Certifying the spin gap of a C₁₁H₁₁ cation with one square in the Hubbard model

The neutral parent is C₁₁H₁₁, with the SMILES [CH2]C=CC1=CC(=CC=C)C1=C. Its 11 carbons, numbered in that order, have one π orbital each, and the 11 bonds are 1–2–…–9, 10–11, 4–10 and 6–10. The Hamiltonian is H = −t Σ hᵢⱼ + U Σ nᵢ↑nᵢ↓, where hᵢⱼ = Σσ (c†ᵢσ cⱼσ + h.c.) hops along a bond. Here t = 1 and U = 3, so energies are in units of t.

For 10 π electrons in this finite lattice model, E(S) is the lowest energy with total spin S. Which spin lies lowest, and by how much?

Bounds are rounded outwards (lower ones down, upper ones up). Gaps and percentages come from the rounded numbers.

The Hückel levels are ±2.387, ±1.618, ±1.350, ±0.694, ±0.618 and 0, so 10 free electrons close a shell below a gap of 0.618. Atom by atom, the frontier orbitals are (0.43, 0.26, −0.26, −0.43, 0, 0.43, 0.26, −0.26, −0.43, 0, 0) at −0.618 and (0.45, 0, −0.45, 0, 0.45, 0, −0.45, 0, 0.45, 0, 0) at 0. The table has the first four of the six possible spins.

S | multiplets | free electrons | E(S) ≤ (Lanczos vector)
0 | 60,984 | −13.33 | −8.312
1 | 98,010 | −12.72 | −7.971
2 | 45,375 | −11.40 | −7.285
3 | 8,470 | −9.36 | −6.152

The trial states suggest Δ = E(1) − E(0) ≈ 0.341, but a positive lower bound on Δ needs a lower bound on E(1) above −8.312. We minimize ⟨H⟩ over moments for which ⟨A†B⟩ is a positive semidefinite matrix, and verify the dual solution in interval arithmetic. The sector enters as ⟨A†Z⟩ = 0 for Z = Σnᵢ − 10 and the total Sᶻ − S and S⁺, which annihilate a multiplet's top state. Moments are averaged over the symmetry (1↔9, 2↔8, 3↔7, 4↔6). Rung 0 draws A and B from 1, cᵢσ, nᵢ, nᵢ↑nᵢ↓, cᵢ↑cᵢ↓ and the spins Sᵢ, and each later rung adds a family, all together with adjoints, spin-rotated images and i ↔ j.

rung | added | moments | seconds | E(0) ≥ | E(1) ≥ | Δ ≥ | Δ ≤
0 | – | 227 and 412 | 0.5 | −13.334 | −12.716 | −4.404 | 5.363
1 | nᵢ↓cᵢ↑ on the 11 atoms | 316 and 590 | 0.6 | −9.226 | −8.978 | −0.666 | 1.255
2 | Sᶻᵢcⱼ↑ + S⁻ᵢcⱼ↓ on the 11 bonds | 625 and 1228 | 2.9 | −8.747 | −8.474 | −0.162 | 0.776
3 | Sᶻᵢcₖ↑ + S⁻ᵢcₖ↓ on the 12 pairs i, k two bonds apart | 1160 and 2406 | 15 | −8.587 | −8.349 | −0.037 | 0.616
4 | c†ᵢσ cⱼσ′ and cᵢσ cⱼσ′ on the 11 bonds | 1464 and 3209 | 32 | −8.581 | −8.336 | −0.024 | 0.610
5 | c†ⱼ↓cᵢ↑cᵢ↓ on the 11 bonds | 2068 and 4467 | 60 | −8.530 | −8.257 | 0.055 | 0.559

Rung 5 is the first to prove Δ > 0, and the last bracket is 148% as wide as the expected gap. For the other spins, rung 1 without the condition on S⁺ gives E(S) ≥ −8.231 for all S ≥ 2. So the ground state is a singlet, and these bounds put every other spin at least 0.055 higher. The differences of each rung's two lower bounds, 0.248, 0.273, 0.238, 0.245 and 0.273 from rung 1 on, are only estimates. At rung 2, a rotation-invariant mixture with only ⟨S²⟩ ≥ 2 has 625 moments and gives E(1) ≥ −8.748, a loss of 0.274. Keeping Sᶻ = 1 but dropping the condition on S⁺ gives −8.474, with no loss at these digits.

Some uncertified moments at rung 5, beside the symmetry-averaged trial states', are:

moment | S = 0, optimum | S = 0, trial | S = 1, optimum | S = 1, trial
⟨Sᶻ₁⟩ | 0.000 | 0.000 | 0.205 | 0.261
⟨Sᶻ₂⟩ | 0.000 | 0.000 | −0.016 | −0.038
⟨Sᶻ₃⟩ | 0.000 | 0.000 | 0.123 | 0.160
⟨Sᶻ₄⟩ | 0.000 | 0.000 | 0.061 | 0.078
⟨Sᶻ₅⟩ | 0.000 | 0.000 | 0.147 | 0.092
⟨Sᶻ₁₀⟩ | 0.000 | 0.000 | 0.018 | 0.012
⟨Sᶻ₁₁⟩ | 0.000 | 0.000 | 0.089 | −0.024
⟨h₁₂⟩ | 1.333 | 1.401 | 1.195 | 1.176
⟨h₂₃⟩ | 1.003 | 0.939 | 1.087 | 1.113
⟨h₃₄⟩ | 1.149 | 1.191 | 1.024 | 0.956
⟨h₄₅⟩ | 0.947 | 0.966 | 0.883 | 0.991
⟨h₄,₁₀⟩ | 0.668 | 0.622 | 0.736 | 0.636
⟨h₁₀,₁₁⟩ | 1.398 | 1.447 | 1.271 | 1.429
electrons per orbital at −0.694 | 1.692 | 1.763 | 1.507 | 1.758
electrons per orbital at −0.618 | 1.672 | 1.745 | 1.289 | 0.986
electrons per orbital at 0.000 | 0.391 | 0.196 | 0.865 | 0.960
electrons per orbital at 0.618 | 0.141 | 0.155 | 0.200 | 0.128

For other values of U the first rungs give these lower bounds on Δ.

U | E(0) ≤ | E(1) ≤ | difference | rung 1 | rung 2 | rung 3
1 | −11.256 | −10.761 | 0.495 | 0.218 | 0.365 | 0.407
2 | −9.600 | −9.193 | 0.407 | −0.259 | 0.083 | 0.169
4 | −7.326 | −7.035 | 0.291 | −0.981 | −0.352 | −0.195
8 | −5.166 | −4.983 | 0.183 | −1.582 | −0.693 | −0.481
16 | −3.769 | −3.661 | 0.108 | −1.810 | −0.785 | −0.564